Klein–Gordon levels of a spinless particle in the Hulthén potential, from both sides

In the continuum in three dimensions (ħ = c = 1, unit mass), (E − V)²ψ = (1 − ∇²)ψ with V = −0.0175/(e^(0.05r) − 1). The less singular solution is taken at r = 0. Bound the lowest positive E for ℓ = 0, ℓ = 1 and ℓ = 2. Errors are relative to the binding energy 1 − E.

Bounds are rounded outwards (lower ones down, upper ones up). Errors come from the printed numbers.

In each sector, and for any φ(r), completing a square gives 1 − ∇² ≥ M = 1 + φ′ + (2ℓ + 2)φ/r − φ². A solution needs (E − V)² ≥ M somewhere, and V ≤ 0, so E ≥ inf L with L = V + √M. From above, a trial energy E < 1 is at or above the level once ⟨(E − V)²⟩ ≥ 1 + ⟨p²⟩ in some state, so any reduced radial function u gives E ≤ ⟨V⟩ + √(1 + ⟨p²⟩ − ⟨V²⟩ + ⟨V⟩²). From a simple start, and with coefficients from convex optimization, each step adds the term that does best and can be rounded and proved in interval arithmetic, with near ties going to the shorter formula. A few of the others, picked by rank, are compared with it, using unrounded and uncertified optima. The tables give L at a few radii, the lower bound's error, and the time to round and prove it. Errors are measured from the middle of a validated node count's interval.

Take ℓ = 0. As V ≥ −0.35/r, N = ½ + √(0.25 − 0.1225) ≈ 0.857071 gives E ≥ N/√(N² + 0.1225) ≥ 0.9257 (13%).
1. With φ = 0.16/r + 0.367, M = 0.1344/r² + 0.61656/r + 0.865311 and L ≥ 0.9298, tightest at r ≈ 0.85 and ∞.
2. Adding 1/(10 + r) removes 85% of the error. That gain would be 96% as large with e^(−0.1r) and 41% with e^(−2r). With φ = 0.143/r + 0.358 + 0.24/(10 + r), M = 0.122551/r² + 0.613612/r + 0.871836 + 0.41136/(r(10 + r)) − 0.17184/(10 + r) − 0.2976/(10 + r)² and L ≥ 0.93361, tightest at r ≈ 2.1.
3. Adding r e^(−0.1r) removes 95% of the error. That gain would be 99% as large with e^(−0.2r) and 46% with e^(−0.1r). With φ = 0.14295/r + 0.3566 + 0.2132/(10 + r) + 0.00194r e^(−0.1r), φ′ + 2φ/r = 0.14295/r² + 0.7132/r + 0.2132(20 + r)/(r(10 + r)²) + 0.000194(30 − r)e^(−0.1r) and L ≥ 0.934251, tightest at r ≈ 3.7.
4. Adding r/(25 + r²) removes 55% of the error. That gain would be 99.6% as large with r/√(25 + r²) and 20% with 1/(1 + r). With φ = 0.14293/r + 0.3565 + 0.2146/(10 + r) + 0.0023r e^(−0.1r) − 0.00844r/(25 + r²), φ′ + 2φ/r = 0.14293/r² + 0.713/r + 0.2146(20 + r)/(r(10 + r)²) + 0.00023(30 − r)e^(−0.1r) − 0.00844(75 + r²)/(25 + r²)² and L ≥ 0.934269, tightest at r ≈ 1.2 and 5.4.
A node count gives 0.93428352 < E < 0.93428353.
step | L(0.3) | L(1.3) | L(3) | L(5.6) | L(10) | error | time
1 | 0.9430 | 0.9307 | 0.9339 | 0.9356 | 0.9365 | 6.8% | 60 ms
2 | 0.93790 | 0.93392 | 0.93377 | 0.93467 | 0.93591 | 1.0% | 0.1 s
3 | 0.934262 | 0.934268 | 0.934254 | 0.934286 | 0.934634 | 0.049% | 0.2 s
4 | 0.934282 | 0.934270 | 0.934280 | 0.934270 | 0.934468 | 0.022% | 0.4 s
u = r e^(−0.43r) has ⟨p²⟩ = 0.1849, ⟨V⟩ ≈ −0.14200 and ⟨V²⟩ ≈ 0.04279, so the root is about 1.07809 and E ≤ 0.9361 (2.8%). u = r^0.86 e^(−0.379r) has ⟨p²⟩ ≈ 0.19950139, ⟨V⟩ ≈ −0.14575551 and ⟨V²⟩ ≈ 0.05425851, so the root is about 1.08004053 and E ≤ 0.9342851 (0.0024%). The Schrödinger level, near 0.94719 with its rest mass, is too high by about 20%.

Take ℓ = 1. As V ≥ −0.35/r, N = ½ + √(2.25 − 0.1225) ≈ 1.95860 gives E ≥ N/√(N² + 0.1225) ≥ 0.98440 (98%).
1. With φ = 0.4/r + 0.139, M = 1.04/r² + 0.4448/r + 0.980679 and L ≥ 0.99029, tightest at r ≈ 7.9 and ∞.
2. Adding 1/(50 + r) removes 90% of the error. That gain would be 96% as large with e^(−0.02r). With φ = 0.042/r + 0.125 + 2.8/(50 + r), M = 0.124236/r² + 0.4895/r + 0.984375 + 10.9648/(r(50 + r)) − 0.7/(50 + r) − 10.64/(50 + r)² and L ≥ 0.99195, tightest at r ≈ 9.9.
3. Adding e^(−0.05r) removes 99.8% of the error. That gain would be 97% as large with r e^(−0.02r). With φ = 0.041405/r + 0.1167 + 4.207/(50 + r) − 0.025041e^(−0.05r), φ′ + 4φ/r = 0.124215/r² + 0.4668/r + 4.207(200 + 3r)/(r(50 + r)²) + 0.00125205(r − 80)e^(−0.05r)/r and L ≥ 0.99213581, tightest at r ≈ 7.2 and 19.
A node count gives 0.992136234 < E < 0.992136235.
step | L(4) | L(7.9) | L(13) | L(21) | L(30) | error | time
1 | 0.99654 | 0.99034 | 0.99135 | 0.99269 | 0.99330 | 23% | 50 ms
2 | 0.99272 | 0.99199 | 0.99200 | 0.99225 | 0.99246 | 2.4% | 0.1 s
3 | 0.99213874 | 0.99213584 | 0.99213607 | 0.99213588 | 0.99213730 | 0.0054% | 0.3 s
u = r² e^(−0.17r) has ⟨p²⟩ = 0.0289, ⟨V⟩ ≈ −0.0220566 and ⟨V²⟩ ≈ 0.0007694, so the root is about 1.0142076 and E ≤ 0.992151 (0.19%). u = r^1.92 e^(−0.166r) has ⟨p²⟩ ≈ 0.02991702, ⟨V⟩ ≈ −0.02255793 and ⟨V²⟩ ≈ 0.00081862, so the root is about 1.01469565 and E ≤ 0.9921378 (0.020%).

Take ℓ = 2. As V ≥ −0.35/r, N = ½ + √(6.25 − 0.1225) ≈ 2.97538 gives E ≥ N/√(N² + 0.1225) ≥ 0.99315 (1740%).
1. With φ = 1.5/r + 0.05, M = 5.25/r² + 0.15/r + 0.9975 and L ≥ 0.998749, tightest at r ≈ 21 and ∞.
2. Adding e^(−0.01r) removes 97% of the error. That gain would be 97% as large with 1/(100 + r). With φ = 0.025/r + 0.0282 + 0.0935e^(−0.01r), M = 0.124375/r² + 0.16779/r + 0.99920476 + 0.556325e^(−0.01r)/r − 0.0062084e^(−0.01r) − 0.00874225e^(−0.02r) and L ≥ 0.999601, tightest at r ≈ 29 and ∞.
3. Adding e^(−0.05r) removes 96% of the error. That gain would be 98% as large with 1/(20 + r). With φ = 0.033/r + 0.0248 + 0.09985e^(−0.01r) − 0.009759e^(−0.05r), φ′ + 6φ/r = 0.165/r² + 0.1488/r + 0.0009985(600/r − 1)e^(−0.01r) + 0.00048795(r − 120)e^(−0.05r)/r and L ≥ 0.99962645, tightest at r ≈ 13, 29 and 62.
A node count gives 0.999627391 < E < 0.999627392.
step | L(10) | L(23) | L(37) | L(58) | L(100) | error | time
1 | 1.005012 | 0.998840 | 0.999426 | 0.999804 | 0.999644 | 236% | 50 ms
2 | 1.000054 | 0.999612 | 0.999609 | 0.999625 | 0.999619 | 7.1% | 0.1 s
3 | 0.99962848 | 0.99962669 | 0.99962676 | 0.99962660 | 0.9996421 | 0.25% | 0.2 s
u = r³ e^(−0.094r) has ⟨p²⟩ = 0.008836, ⟨V⟩ ≈ −0.0047352 and ⟨V²⟩ ≈ 0.0000400, so the root is about 1.0043995 and E ≤ 0.999665 (10%). u = r^2.51 e^(−0.0778r) has ⟨p²⟩ ≈ 0.0087042, ⟨V⟩ ≈ −0.0046926 and ⟨V²⟩ ≈ 0.0000437, so the root is about 1.0043319 and E ≤ 0.999640 (3.4%).

Without the node counts, the best bounds above put the steps from one of these levels to the next between 0.057850 and 0.057869, and between 0.007488 and 0.007505.